Bounding H² instead of H: six Pauli strings on three qubits

Each site has a spin ½ with Pauli matrices X, Y, Z, and a string is a product of these. Enclose the lowest eigenvalue E₀ of
  (a) H = −2Z₁Z₂ + 2Z₁X₃ + 2Z₂X₃ + Z₂Z₃ + 2Z₁X₂Z₃ − 2Z₁Z₂Z₃
  (b) H = Z₁Z₂ − 2Z₁X₃ − 2Z₂X₃ − Z₂Z₃ + Z₁X₂Z₃ − Z₁Z₂Z₃
  (c) H = −Z₁Z₂ + 2Z₁X₃ − 2Z₂X₃ + 3Z₂Z₃ − Z₁X₂Z₃ − 3Z₁Z₂Z₃

Bounds are rounded outwards (lower ones down, upper ones up). Percentages come from the rounded numbers as printed.

(a) A sum Σ aP of mutually anticommuting strings squares to Σ a², so it is at least −√(Σ a²). Splitting the terms into such groups,
  2Z₁X₃ + 2Z₁X₂Z₃ − 2Z₁Z₂Z₃ ≥ −√(4 + 4 + 4) = −2√3
  2Z₂X₃ + Z₂Z₃ ≥ −√(4 + 1) = −√5
  −2Z₁Z₂ ≥ −2
and E₀ ≥ −2 − 2√3 − √5 ≥ −7.7002.

In H², only commuting pairs leave cross terms:
  2(−2Z₁Z₂)(2Z₁X₃) = −8Z₂X₃
  2(−2Z₁Z₂)(2Z₂X₃) = −8Z₁X₃
  2(−2Z₁Z₂)(Z₂Z₃) = −4Z₁Z₃
  2(−2Z₁Z₂)(−2Z₁Z₂Z₃) = 8Z₃
  2(2Z₁X₃)(2Z₂X₃) = 8Z₁Z₂
  2(2Z₂X₃)(2Z₁X₂Z₃) = 8Z₁Y₂Y₃
  2(Z₂Z₃)(−2Z₁Z₂Z₃) = −4Z₁
So H² = 21 − 8Z₂X₃ − 8Z₁X₃ − 4Z₁Z₃ + 8Z₃ + 8Z₁Z₂ + 8Z₁Y₂Y₃ − 4Z₁.

Grouping again,
  −8Z₁X₃ + 8Z₃ + 8Z₁Y₂Y₃ ≤ √(64 + 64 + 64) = 8√3
  −8Z₂X₃ − 4Z₁Z₃ ≤ √(64 + 16) = 4√5
  −4Z₁ + 8Z₁Z₂ ≤ 12 (term by term)
Thus H² ≤ 33 + 8√3 + 4√5 and E₀ ≥ −7.47.

For an upper bound, take the state (unnormalized, with Z = 1 on ↑):
  |↓↑↑⟩ − |↓↑↓⟩ + 6|↓↓↑⟩ + 3|↓↓↓⟩ on sites 1, 2 and 3, with ⟨Z₁Z₂⟩ = 43/47, ⟨Z₁X₃⟩ = −34/47, ⟨Z₂X₃⟩ = −38/47, ⟨Z₂Z₃⟩ = −27/47, ⟨Z₁X₂Z₃⟩ = −18/47, ⟨Z₁Z₂Z₃⟩ = 27/47
This gives ⟨H⟩ = −2·(43/47) + 2·(−34/47) + 2·(−38/47) − 27/47 + 2·(−18/47) − 2·(27/47) = −347/47 ≤ −7.3829.

Hence −7.47 ≤ E₀ ≤ −7.3829, a gap of 1.2% of the trial energy's depth below the spectrum's mean (at 0). Numerically (uncertified) E₀ ≈ −7.3852, so the lower bound has 97% of the slack.

(b) Grouping the terms,
  −2Z₁X₃ + Z₁X₂Z₃ − Z₂Z₃ ≥ −√(4 + 1 + 1) = −√6
  −2Z₂X₃ − Z₁Z₂Z₃ ≥ −√(4 + 1) = −√5
  Z₁Z₂ ≥ −1
and E₀ ≥ −1 − √5 − √6 ≥ −5.6856.

The cross terms are
  2(Z₁Z₂)(−2Z₁X₃) = −4Z₂X₃
  2(Z₁Z₂)(−2Z₂X₃) = −4Z₁X₃
  2(Z₁Z₂)(−Z₂Z₃) = −2Z₁Z₃
  2(Z₁Z₂)(−Z₁Z₂Z₃) = −2Z₃
  2(−2Z₁X₃)(−2Z₂X₃) = 8Z₁Z₂
  2(−2Z₂X₃)(Z₁X₂Z₃) = −4Z₁Y₂Y₃
  2(−Z₂Z₃)(−Z₁Z₂Z₃) = 2Z₁
So H² = 12 − 4Z₂X₃ − 4Z₁X₃ − 2Z₁Z₃ − 2Z₃ + 8Z₁Z₂ − 4Z₁Y₂Y₃ + 2Z₁. Shifting H cancels Z₁Z₂: (H − 4)² = 28 + 12Z₂X₃ + 12Z₁X₃ − 2Z₁Z₃ − 2Z₃ − 4Z₁Y₂Y₃ + 2Z₁ + 8Z₂Z₃ − 8Z₁X₂Z₃ + 8Z₁Z₂Z₃.

Grouping again,
  12Z₁X₃ − 8Z₁X₂Z₃ + 8Z₂Z₃ ≤ √(144 + 64 + 64) = 4√17
  12Z₂X₃ + 8Z₁Z₂Z₃ ≤ √(144 + 64) = 4√13
  −2Z₁Z₃ − 4Z₁Y₂Y₃ ≤ √(4 + 16) = 2√5
  2Z₁ − 2Z₃ ≤ 4 (term by term)
Thus (H − 4)² ≤ 32 + 2√5 + 4√13 + 4√17 and E₀ ≥ −4.209.

For an upper bound, take the state:
  6|↑↑↑⟩ + 4|↑↑↓⟩ − |↑↓↑⟩ + 4|↑↓↓⟩ on sites 1, 2 and 3, with ⟨Z₁Z₂⟩ = ⟨Z₂Z₃⟩ = ⟨Z₁Z₂Z₃⟩ = 35/69, ⟨Z₁X₃⟩ = 40/69, ⟨Z₂X₃⟩ = 56/69, ⟨Z₁X₂Z₃⟩ = −44/69
This gives ⟨H⟩ = 35/69 − 2·(40/69) − 2·(56/69) − 35/69 − 44/69 − 35/69 = −271/69 ≤ −3.9275.

Hence −4.209 ≤ E₀ ≤ −3.9275, a gap of 7.2% of the trial energy's depth below the spectrum's mean (at 0). Numerically E₀ ≈ −3.9328, so the lower bound has 98% of the slack.

(c) Grouping the terms,
  2Z₁X₃ − Z₁X₂Z₃ + 3Z₂Z₃ ≥ −√(4 + 1 + 9) = −√14
  −2Z₂X₃ − 3Z₁Z₂Z₃ ≥ −√(4 + 9) = −√13
  −Z₁Z₂ ≥ −1
and E₀ ≥ −1 − √13 − √14 ≥ −8.3473.

The cross terms are
  2(−Z₁Z₂)(2Z₁X₃) = −4Z₂X₃
  2(−Z₁Z₂)(−2Z₂X₃) = 4Z₁X₃
  2(−Z₁Z₂)(3Z₂Z₃) = −6Z₁Z₃
  2(−Z₁Z₂)(−3Z₁Z₂Z₃) = 6Z₃
  2(2Z₁X₃)(−2Z₂X₃) = −8Z₁Z₂
  2(−2Z₂X₃)(−Z₁X₂Z₃) = 4Z₁Y₂Y₃
  2(3Z₂Z₃)(−3Z₁Z₂Z₃) = −18Z₁
So H² = 28 − 4Z₂X₃ + 4Z₁X₃ − 6Z₁Z₃ + 6Z₃ − 8Z₁Z₂ + 4Z₁Y₂Y₃ − 18Z₁. Shifting H cancels Z₁Z₂: (H − 4)² = 44 + 12Z₂X₃ − 12Z₁X₃ − 6Z₁Z₃ + 6Z₃ + 4Z₁Y₂Y₃ − 18Z₁ − 24Z₂Z₃ + 8Z₁X₂Z₃ + 24Z₁Z₂Z₃.

Grouping again,
  −12Z₁X₃ + 8Z₁X₂Z₃ − 24Z₂Z₃ ≤ √(144 + 64 + 576) = 28
  12Z₂X₃ + 24Z₁Z₂Z₃ ≤ √(144 + 576) = 12√5
  −6Z₁Z₃ + 4Z₁Y₂Y₃ ≤ √(36 + 16) = 2√13
  −18Z₁ + 6Z₃ ≤ 24 (term by term)
Thus (H − 4)² ≤ 96 + 12√5 + 2√13 and E₀ ≥ −7.4037.

For an upper bound, take the state:
  |↓↑↑⟩ + 2|↓↑↓⟩ − 6|↓↓↑⟩ on sites 1, 2 and 3, with ⟨Z₁Z₂⟩ = 31/41, ⟨Z₁X₃⟩ = −4/41, ⟨Z₂X₃⟩ = 4/41, ⟨Z₂Z₃⟩ = −39/41, ⟨Z₁X₂Z₃⟩ = 12/41, ⟨Z₁Z₂Z₃⟩ = 39/41
This gives ⟨H⟩ = −31/41 + 2·(−4/41) − 2·(4/41) + 3·(−39/41) − 12/41 − 3·(39/41) = −293/41 ≤ −7.1463.

Hence −7.4037 ≤ E₀ ≤ −7.1463, a gap of 3.6% of the trial energy's depth below the spectrum's mean (at 0). Numerically E₀ ≈ −7.1553, so the lower bound has 97% of the slack.